Gap of a valence-bond solid of spin 3

An infinite chain repeats the sites A, B, of spins 3, 3. H = Σhᵢ has P(5) + 2P(6) on AB and P(3) + 2P(4) + 3P(5) + 4P(6) on BA, where P(J) projects two neighbours on total spin J. Bound the bulk gap Δ.

All bounds are rounded outwards (lower ones down, upper ones up). The percentage width comes from the printed bounds, as does the percentage after “at least”, which is rounded down.

The ground state Ω has n = 2, 4 spin-½ singlets on AB, BA, which caps J at 4, 2, and is unique by the AKLT argument. With x = Sᵢ·Sᵢ₊₁:
AB: J = 0, 1, 2, 3, 4, 5, 6 has x = −12, −11, −9, −6, −2, 3, 9, so h = −(x + 12)(x + 11)(x + 9)(x + 6)(x + 2)(3x − 31)/2494800
BA: J = 0, 1, 2, 3, 4, 5, 6 has x = −12, −11, −9, −6, −2, 3, 9, so h = −(x + 12)(x + 11)(x + 9)(5x³ − 63x² + 226x − 840)/498960

Upper bounds. The single mode ΣuᵢSᵢᶻΩ is orthogonal to Ω. Sᵢᶻ raises a bond's total spin J by at most 1, so the bond costs K|uᵢ − uᵢ₊₁|², with K the product of the top J's probability, the mean squared matrix element and the first penalty. Correlations are ⟨SᵢᶻSⱼᶻ⟩ = (Sᵢ+1)(Sⱼ+1)/3 times −n/(n+2) for each bond between.
bond | J: probability | squared element | K | −n/(n+2)
AB | 0: 3/35, 1: 8/35, 2: 72/245, 3: 9/35, 4: 33/245 | 4 → 5: 10/9 | 22/147 | −1/2
BA | 0: 5/21, 1: 10/21, 2: 2/7 | 2 → 3: 2 | 4/7 | −2/3
For uᵢ = (−1)ⁱ a cell has energy 424/147 and squared norm 112/3, so Δ ≤ 53/686. Optimizing a plane wave that alters Ω's matrix-product tensors on 1, 2 sites (22, 160 parameters, 0.1 s) gives Δ ≤ 0.0673, 0.0448 at a phase per cell of 0. On 1 site, waves with Sᶻ = 0, 1, 2 give 0.0673, 0.0673, 0.203.

On three sites the penalized spins of the two bonds overlap by 6j symbols. The lowest sectors of h₁ + h₂ with several states in which both bonds can be penalized:
sites | total spin | bond spins | overlaps | least nonzero level
ABA | 2 | 5 × 3,4,5 | [[√77/21,1/7,1/42]] | 1764E⁴ − 12348E³ + 29605E² − 28151E + 8514 = 0, E = 0.5673
ABA | 3 | 5,6 × 3,4,5,6 | [[√77/14,17√11/154,3/28,√143/924], [√91/42,3√13/154,√143/924,1/924]] | 0.2497
ABA | 4 | 5,6 × 3,4,5,6 | [[√455/42,13√429/462,23/84,√55/132], [√1001/66,√195/66,√55/132,1/132]] | 0.05835
ABA | 5 | 5,6 × 3,4,5,6 | [[0,2√11/11,1/2,√110/66], [√2002/66,3√10/22,√110/66,1/33]] | 0.5422
ABA | 6 | 5,6 × 3,4,5,6 | [[−√14/6,1/√22,2/3,2√33/33], [√462/33,3√6/11,2√33/33,1/11]] | 2178E⁴ − 28314E³ + 133457E² − 268117E + 191274 = 0, E = 1.715
ABA | 7 | 5,6 × 4,5,6 | [[−2√11/11,1/2,√187/22], [2√17/11,√187/22,5/22]] | (22E − 89)(22E² − 175E + 326) = 0, E = 2.977
BAB has the same least levels as ABA.
Over all sectors, listed or not, the nonzero levels are at least 0.0583 on ABA and BAB. As H² ≥ Σ(hᵢ + hᵢ₊₁)² − Σhᵢ², and h² is at most its largest weight times h, H² ≥ γH holds with γ, set by BA, equal to 0.0583 + 0.0583 − 4, which is not positive.

Lower bounds. Let εₘ be the least nonzero level of m consecutive terms with open ends. Terms more than 1 apart commute, so their products are ≥ 0, and ‖h‖ ≤ 4. Squaring the block and adding its translates, as Knabe did, then gives Δ ≥ (mεₘ − 4)/(m − 1), which no length below makes positive. More flexibly, a semidefinite program makes Σᵢⱼhᵢhⱼ/(m − |i − j|) − γΣhᵢ/m + Y⊗1 − 1⊗Y ≥ 0 on the block, where Y acts on the excited states of m − 1 terms, within each total spin. Over all translates Y cancels and only distant products are missing, so H² ≥ γH and Δ ≥ γ.
m | largest matrix | εₘ ≥ | its total spin and sites | unknowns in Y | γ | seconds
2 | 7 | 0.0583 | 4, ABA | 6 | fails (≈ −1.2) | 0.09
3 | 33 | 0.0521 | 1, BABA | 182 | fails (≈ −0.11) | 0.5
4 | 189 | 0.0512 | 4, ABABA | 5784 | 0.0303 | 58

What mattered at m = 4. Each version of that inequality is limited by a worst block state (uncertified), whose products at distance 0, 1, … add up to about the best γ, in units of its energy. With Y = 0 it has 18, 32, 32, 18% of its energy on successive terms (averaged over degenerate states), whereas Y forces equal shares, on average over where the block starts.
version | % of its energy in the leading parts of h | products by distance | γ
Y = 0 | AB(5): 46, BA(3): 37, BA(4): 10, AB(6): 6, the rest: 1 | 1.182, −1.633, 0.213, 0.004 | none
no products beyond distance 1 | AB(5): 42, BA(3): 32, BA(4): 14, AB(6): 10, the rest: 2 | 1.280, −1.682 | none
full | AB(5): 49, BA(3): 38, BA(4): 7, AB(6): 5, the rest: 1 | 1.1355, −1.3298, 0.2206, 0.0040 | 0.0303

So 0.0303 ≤ Δ ≤ 0.0448, a width of 32% of the upper bound. The bound from the best explicit u above is too high by at least 72%.